Effective mass along ∇x from the ground state's density, in a simple cubic lattice with space group P23

In the infinite continuum, H = −∇² + (∇²√ρ)/√ρ has ground state √ρ, where

ρ = 1 + 0.6 C₁ − 0.15 C₂
C₁ = sin x sin y sin z
C₂ = cos(2x + z) + cos(2x − z) + cyclic

For small k along ∇x the lowest band is φ|k|². Bound φ = m/m*, which is also a mean-field condensate's superfluid fraction at this density. “+ cyclic” adds the two images, under x → y → z → x, of all the terms before it in its sum.

Bounds and percentage ranges are rounded outwards (lower limits down, upper ones up). Percentages come from the printed numbers.

For periodic u, the state √ρ exp(iκ(x + u)) has energy κ²J, where J = ⟨ρ|∇(x + u)|²⟩ is a mean over the cell. The best u is exact to order κ², so φ = min J. Subdividing the cell proves 0.09 ≤ ρ ≤ 1.91, so φ ≥ 0.09. By Cauchy–Schwarz, any conserved current also gives a lower bound. A uniform one gives φ ≥ 1/⟨1/ρ⟩ ≥ 0.86, and straight streamlines (Leggett) the mean of each line's harmonic mean, φ ≥ 0.89. At fixed x, ρ averages to 1, so no u(x) improves on φ ≤ 1.

Any u has a residual r = ∇·ρ∇(x + u), and correcting it would lower J by exactly ⟨r (−∇·ρ∇)⁻¹ r⟩. Replacing ρ there by its extremes puts the minimum between J − R/0.09 and J − R/1.91, where R = ⟨r (−∇²)⁻¹ r⟩. These 24 waves are needed, with −∇²f = tf:

wave | t | mean square
f₁ = cos x sin y sin z | 3 | 1/8
f₂ = sin 2x cos z | 5 | 1/4
f₃ = sin x cos 2y | 5 | 1/4
f₄ = sin y sin z | 2 | 1/4
f₅ = sin 2x | 4 | 1/2
f₆ = cos 2x sin y sin z | 6 | 1/8
f₇ = sin 2x cos y cos z | 6 | 1/8
f₈ = cos x sin 2y sin z | 6 | 1/8
f₉ = sin x cos 2y cos z | 6 | 1/8
f₁₀ = cos x sin y sin 2z | 6 | 1/8
f₁₁ = sin x cos y cos 2z | 6 | 1/8
f₁₂ = sin 2x cos 2y | 8 | 1/4
f₁₃ = sin 2x cos 2z | 8 | 1/4
f₁₄ = sin 3y sin z | 10 | 1/4
f₁₅ = sin 2x cos 2y cos 2z | 12 | 1/8
f₁₆ = sin 3x cos 2y cos z | 14 | 1/8
f₁₇ = cos 3x sin y sin 2z | 14 | 1/8
f₁₈ = cos 2x sin 3y sin z | 14 | 1/8
f₁₉ = sin 2x cos y cos 3z | 14 | 1/8
f₂₀ = sin x cos 3y cos 2z | 14 | 1/8
f₂₁ = cos x sin 2y sin 3z | 14 | 1/8
f₂₂ = sin 4x | 16 | 1/2
f₂₃ = sin 4x cos 2z | 20 | 1/4
f₂₄ = sin 2x cos 4y | 20 | 1/4

∇x·∇C₁ = f₁ and ∇x·∇C₂ = −4 f₂ − 2 f₃. So u = 0 has r = 0.6 f₁ + 0.6 f₂ + 0.3 f₃ and R = 0.6²×(1/8)/3 + 0.6²×(1/4)/5 + 0.3²×(1/4)/5 ≈ 0.03750, giving 0.583 ≤ φ ≤ 0.981, which gains nothing from below. Next vary u in f₁, f₂ and f₃.

−∇·(C₁∇f₁) = (1/4) f₅ − (1/2) f₁₂ − (1/2) f₁₃ + (3/4) f₁₅
−∇·(C₂∇f₁) = −f₆ − f₈ + f₁₀ + 2 f₁₄ + 3 f₁₇ + 3 f₁₈ + 3 f₂₁
−∇·(C₁∇f₂) = f₁₀ − 2 f₁₇
−∇·(C₂∇f₂) = 3 f₇ + 3 f₉ + 7 f₁₆ + 7 f₁₉ + 4 f₂₂ + 5 f₂₃
−∇·(C₁∇f₃) = −(1/2) f₄ + f₆ + (3/2) f₁₄ − 2 f₁₈
−∇·(C₂∇f₃) = f₅ − 3 f₉ + 3 f₁₁ + 7 f₁₆ + 7 f₂₀ + 5 f₂₄

With coefficients c₁, c₂ and c₃, J = 1 − 0.15 c₁ − 0.3 c₂ − 0.15 c₃ + 0.375 c₁² + 1.25 c₂² + 1.25 c₃². Near its minimum, u = 0.2 f₁ + 0.12 f₂ + 0.06 f₃ has J ≈ 0.9625 and
r = 0.018 f₄ − 0.021 f₅ − 0.066 f₆ + 0.054 f₇ − 0.03 f₈ + 0.027 f₉ − 0.042 f₁₀ + 0.027 f₁₁ + 0.06 f₁₂ + 0.06 f₁₃ + 0.006 f₁₄ − 0.09 f₁₅ + 0.189 f₁₆ + 0.234 f₁₇ + 0.162 f₁₈ + 0.126 f₁₉ + 0.063 f₂₀ + 0.09 f₂₁ + 0.072 f₂₂ + 0.09 f₂₃ + 0.045 f₂₄.
Then R ≈ 0.00222 (its largest parts being 22% from f₁₇, 14% from f₁₆ and 11% from f₁₈), so 0.937 ≤ φ ≤ 0.962. The best u has the symmetry of ∇x·∇ρ, and all such waves up to a cutoff give:

symmetrized waves in u | J ≤ | φ ≥ | φ ≤ | width/(1 − φ) | time
13 with t ≤ 5 | 0.963 | 0.938 | 0.962 | 60% | 2 ms
29 with t ≤ 9 | 0.962 | 0.942 | 0.962 | 50% | 3 ms
74 with t ≤ 17 | 0.9603 | 0.9567 | 0.9601 | 8.5% | 2 ms
170 with t ≤ 29 | 0.95990 | 0.95928 | 0.95987 | 1.5% | 9 ms
384 with t ≤ 51 | 0.959831 | 0.959742 | 0.959826 | 0.21% | 13 ms

So 1.041855 ≤ m*/m ≤ 1.041947. The table's percentages take 1 − φ as 0.040174. Second order in ρ − 1 gives 1 − 0.03750, which is provably too high, by 6.6% to 6.9% of 1 − φ.

Changing the modulation gives:

ρ | second order | certified φ
1 + 0.3 C₁ − 0.075 C₂ | 0.9906 | [0.9904, 0.9905]
1 − 0.15 C₂ | 0.9775 | [0.9764, 0.9765]
1 + 0.6 C₁ | 0.9850 | [0.9845, 0.9846]